When does the finite-range well −r⁴ ln r first bind in four dimensions, ℓ = 0? Pointwise and averaged bounds

Take H = −∇² − g v(r) (ħ = 1, mass ½) in the continuum in four dimensions, with v(r) = −r⁴ ln r for r < 1 and v = 0 beyond. Bound states with ℓ = 0 appear at g = g₁, g₂, …. Write the radial function at zero energy as f, and bound g₁ by iterating from f₀ = 1 − r²/2. Compare the start 1 − r⁴/3, and the case of ℓ = 1.

Bounds are rounded outwards (lower ones down, upper ones up), and Temple's parameter ρ is rounded down. Errors and gaps come from the printed numbers.

Let h = Gf be the bounded solution of −h″ − 3h′/r = v f on r ≤ 1 with h′(1) = −2h(1), which joins on to the radial function 1/r² outside. G has a positive kernel and eigenvalues 1/gⱼ, so g₁ lies between the extremes of f/Gf for any positive f (Collatz–Wielandt). Put fₙ₊₁ = Gfₙ.

v f₀ = −r⁴ ln(r) + r⁶ ln(r)/2
f₁ = 23/2304 − 7r⁶/1152 + r⁶ ln(r)/48 + 9r⁸/6400 − r⁸ ln(r)/160
f₀/f₁ has an interior minimum just above 87.7 at r ≈ 0.69, and has its maximum 1/(23/2304) = 2304/23 ≈ 100.17 at r = 0. Then f₂ is found in the same way, but not written out.

G is symmetric, so aᵢ₊ⱼ = ∫₀¹ r³ v fᵢ fⱼ dr depends only on i + j, and each aₖ/aₖ₊₁ is a Rayleigh quotient above g₁.
a₀ = 1/64 − 1/100 + 1/576 = 53/7200 ≈ 0.007361111
a₁ ≈ 0.000082136228, a₀/a₁ = 753919488/8412331 ≈ 89.62076
a₂ ≈ 9.1686128×10⁻⁷, a₁/a₂ ≈ 89.58414
a₃ ≈ 1.0234860×10⁻⁸, a₂/a₃ ≈ 89.58220
a₄ ≈ 1.1425122×10⁻¹⁰, a₃/a₄ ≈ 89.58206

Temple's inequality needs a number ρ ≤ g₂. Here Tr G = ∫₀¹ r v dr/2 = 1/72 ≈ 0.013889, so g₁ ≤ a₁/a₂ ≤ 89.59 gives g₂ ≥ 1/(1/72 − 1/89.59) ≥ 366. With ρ = 366, g₁ ≥ (ρaₖ₊₁ − aₖ)/(ρaₖ₊₂ − aₖ₊₁) if the numerator is positive, and k = 0 gives about 0.02270075/0.0002534350. The row for fₙ gives the extremes of fₙ₋₁/fₙ, and then Temple's lower and Rayleigh's upper bound from the unrounded moments up to a₂ₙ, each pair with its relative gap.

iterate | least ratio | greatest | gap/g₁ | Temple | Rayleigh | gap/g₁
f₁ | 87.7 | 100.2 | 14% | 89.5722 | 89.5842 | 0.013%
f₂ | 89.45 | 89.79 | 0.38% | 89.582020 | 89.582064 | 0.000049%

A validated node count gives 89.58205049 < g₁ < 89.58205051, and g₂ ≈ 775.9. Measured from the middle of that interval, the last step divided the least ratio's error by 14 and Rayleigh's by 160. Knowing g₂ ≥ 775 would raise Temple's bound at f₂ to 89.5820461, and cut its error from 0.000034% to 4.9×10⁻⁶%.

Starting instead from f₀ = 1 − r⁴/3:
v f₀ = −r⁴ ln(r) + r⁸ ln(r)/3
f₁ = 11/900 − 7r⁶/1152 + r⁶ ln(r)/48 + 11r¹⁰/21600 − r¹⁰ ln(r)/360
f₀/f₁ has an interior minimum just above 81.7 at r ≈ 0.32, and has its maximum (2/3)/(23/3456) = 2304/23 ≈ 100.17 at r = 1. Then f₂ is found in the same way, but not written out.
a₀ = 1/64 − 1/216 + 1/2304 = 79/6912 ≈ 0.01142940
a₁ ≈ 0.00012712608, a₀/a₁ ≈ 89.90601
a₂ ≈ 1.4185560×10⁻⁶, a₁/a₂ ≈ 89.61654
So a₁/a₂ gives g₁ ≤ 89.617, an error of 0.039% instead of 0.0024%, and f₁/f₂ lies between 88.3 and 90.36, a gap of 2.3% instead of 0.38%.

For ℓ = 1, the radial function is r f, −h″ − 5h′/r = v f with h′(1) = −4h(1), and aᵢ₊ⱼ = ∫₀¹ r⁵ v fᵢ fⱼ dr. From f₀ = 1 − 2r²/3:
v f₀ = −r⁴ ln(r) + 2r⁶ ln(r)/3
f₁ = 5/1152 − r⁶/225 + r⁶ ln(r)/60 + 5r⁸/3456 − r⁸ ln(r)/144
f₀/f₁ has an interior minimum just above 198 at r ≈ 0.62, and has its maximum (1/3)/(29/21600) = 7200/29 ≈ 248.28 at r = 1.
v f₁ = −5r⁴ ln(r)/1152 + r¹⁰ ln(r)/225 − r¹⁰ ln²(r)/60 − 5r¹² ln(r)/3456 + r¹² ln²(r)/144
f₂ = 3683/177811200 − r⁶/51840 + r⁶ ln(r)/13824 + 409r¹²/66355200 − 67r¹² ln(r)/1382400 + r¹² ln²(r)/11520 − 403r¹⁴/288054144 + 233r¹⁴ ln(r)/18289152 − r¹⁴ ln²(r)/36288
f₁/f₂ has an interior minimum just above 209.3 at r ≈ 0.45, and has its maximum (29/21600)/(33257/5374771200) = 7216128/33257 ≈ 216.98 at r = 1.
a₀ = 1/100 − 1/108 + 1/441 = 199/66150 ≈ 0.003008314
a₁ = 94349/6718464000 ≈ 0.00001404324, a₀/a₁ = 990351360/4623101 ≈ 214.2180
a₂ ≈ 6.581651×10⁻⁸, a₁/a₂ ≈ 213.3696
a₃ ≈ 3.086597×10⁻¹⁰, a₂/a₃ ≈ 213.2332
a₄ ≈ 1.447692×10⁻¹², a₃/a₄ ≈ 213.2081
Tr G = 1/144 ≈ 0.0069444 and g₁ ≤ a₁/a₂ ≤ 213.4 allow ρ = 442. Temple's quotient at f₂ is about (7.06111×10⁻⁸)/(3.31220×10⁻¹⁰), so the moments give 213.184 ≤ g₁ ≤ 213.2082, while f₁/f₂ lies between 209.3 and 217.0. These gaps are 0.011% and 3.6% of the node count's g₁ ≈ 213.2.